Young-diagram inequalities for an SU(3) strip with three sites, two triangles and two squares per cell

For each n ∈ ℤ, the sites aₙ, bₙ and cₙ have three states (colours), P swaps two sites, and

H = Σₙ [P(aₙ, bₙ) + P(aₙ, cₙ) + P(cₙ, aₙ₊₂) + P(aₙ, bₙ₊₁) + P(bₙ, aₙ₊₁) + P(bₙ, bₙ₊₁) + P(cₙ, cₙ₊₁)].

Bound the ground-state energy per cell, e, in exact rationals.

Bounds are rounded outwards (lower ones down, upper ones up), but values after ≈ are rounded to the nearest. The gap and percentages come from the printed bounds.

Averaged over n, let x = ⟨P(aₙ, bₙ)⟩, y = ⟨P(aₙ, cₙ) + P(cₙ, aₙ₊₂)⟩/2, z = ⟨P(aₙ, bₙ₊₁) + P(bₙ, aₙ₊₁)⟩/2, u = ⟨P(bₙ, bₙ₊₁)⟩ and v = ⟨P(cₙ, cₙ₊₁)⟩, so that e = x + 2y + 2z + u + v. A block here is two groups of sites, with one coupling inside each and one between them. The sum P(A) of all swaps in a group equals Σ(column − row) over the boxes of its Young diagram, which has at most three rows and is written by row lengths. The swaps across are P(A; B) = P(A ∪ B) − P(A) − P(B), and α⊗β → γ gives the diagrams of A, B and A ∪ B. A block's lowest level, averaged over its images under the lattice's symmetries, is a linear inequality on the means, and a linear program combines these.

Single bonds give x ≥ −1, y ≥ −1, z ≥ −1, u ≥ −1 and v ≥ −1, so e ≥ −1 − 2 − 2 − 1 − 1 = −7. Such blocks of three gain nothing in x, y, z, u and v alone.

Blocks of four sites:
- P(a₁, a₂; b₁, b₂) is least for [11]⊗[2] → [211], at −2 + 1 − 1 = −2, tied with [2]⊗[11] → [211] and [2]⊗[2] → [22], so x + z ≥ −1 (the last optimum had −2).
- P(b₁, a₂, b₃; b₂) is least for [21]⊗[1] → [211], at −2 − 0 = −2, so x + 2u ≥ −2 (was −3).
- P(a₁, a₃; c₁, b₂) is least for [11]⊗[2] → [211], at −2 + 1 − 1 = −2, tied with [2]⊗[11] → [211] and [2]⊗[2] → [22], so y + z ≥ −1 (was −2).
- P(c₁, c₃; c₂, a₃) is least for [11]⊗[2] → [211], at −2 + 1 − 1 = −2, tied with [2]⊗[11] → [211] and [2]⊗[2] → [22], so y + v ≥ −1 (was −2).
- P(b₁, b₃; a₂, b₂) is least for [11]⊗[2] → [211], at −2 + 1 − 1 = −2, tied with [2]⊗[11] → [211] and [2]⊗[2] → [22], so z + u ≥ −1 (was −2).
Then e = (2/3)(x + z) + (1/3)(x + 2u) + (y + z) + (y + v) + (1/3)(z + u) ≥ −2/3 − 2/3 − 1 − 1 − 1/3 = −11/3 ≈ −3.6667. An optimal point is x = −2/3, y = −2/3, z = −1/3, u = −2/3, v = −1/3.

Blocks of five sites:
- P(b₁, a₂, a₃, b₃; b₂) is least for [22]⊗[1] → [221], at −2 − 0 = −2, tied with [31]⊗[1] → [311], so x + z + 2u ≥ −2 (was −7/3).
Then e = (1/2)(x + z) + (1/2)(x + z + 2u) + (y + z) + (y + v) ≥ −1/2 − 1 − 1 − 1 = −7/2 = −3.5. An optimal point is x = −1/2, y = −1/2, z = −1/2, u = −1/2, v = −1/2.

Blocks of six sites:
- P(c₁, b₂, b₃, c₃, b₄; a₃) is least for [32]⊗[1] → [321], at 0 − 2 = −2, tied with [41]⊗[1] → [411], so x + 2y + 2z ≥ −2 (was −5/2).
- P(a₁, b₁, a₂, a₃, b₃; b₂) is least for [32]⊗[1] → [321], at 0 − 2 = −2, tied with [41]⊗[1] → [411], so x + 2z + 2u ≥ −2 (was −5/2).
Then e = (1/2)(x + 2y + 2z) + (1/2)(x + 2z + 2u) + (y + v) ≥ −1 − 1 − 1 = −3. An optimal point is x = −1, y = −1/2, z = 0, u = −1/2, v = −1/2.

All two-group blocks of up to six among nine consecutive sites (ordered a₁, b₁, c₁, a₂, …), with 18 unknowns, stay at −3.

From above, take products of antisymmetrized blocks. A swap is −1 inside one, and between blocks its mean is the chance of equal colours. Periods of 1, 2, 3 and 4 cells were searched.
- Single sites, repeated every two cells: give colour 1 to a₁, a₂, colour 2 to b₁, c₁ and colour 3 to b₂, c₂. Then x = 0, y = 0, z = 0, u = 0 and v = 0, so e ≤ 0.
- Pairs, repeated every two cells: antisymmetrize b₁b₂ in colours {1, 2} and c₁c₂ in colours {1, 2}; give colour 3 to a₁, a₂. Then x = 0, y = 0, z = 0, u = (−1 + 1/2)/2 = −1/4 and v = (−1 + 1/2)/2 = −1/4, so e ≤ −1/2 = −0.5.
- Up to three sites, repeated every two cells: antisymmetrize b₁a₂b₂ in a singlet and c₂a₃c₃ in a singlet. Then x = (1/3 − 1)/2 = −1/3, y = (−1 + 3×1/3)/4 = 0, z = (−1 + 3×1/3)/4 = 0, u = (−1 + 1/3)/2 = −1/3 and v = (1/3 − 1)/2 = −1/3, so e ≤ −1.

Numerically, weighted clusters of 9 sites certify e ≥ −2.814 (1 s for the best cluster tried), and a matrix-product state of bond dimension 32 certifies e ≤ −1.974 (5 s). The gap between the rational bounds −3 and −1 is 2.00, about 46% of the best upper bound's depth below the infinite-temperature energy of 7/3.

The matrix-product state has x = −0.344, y = −0.253, z = −0.220, u = −0.346 and v = −0.339 (uncertified).

With coupling J on the v bonds, e = x + 2y + 2z + u + Jv. The inequalities above give:

J | optimal x, y, z, u, v | e ≥
0 to 1 | 0, −1, 0, −1, 0 | −3
1 to 4 | 0, 0, −1, 0, −1 | −2 − J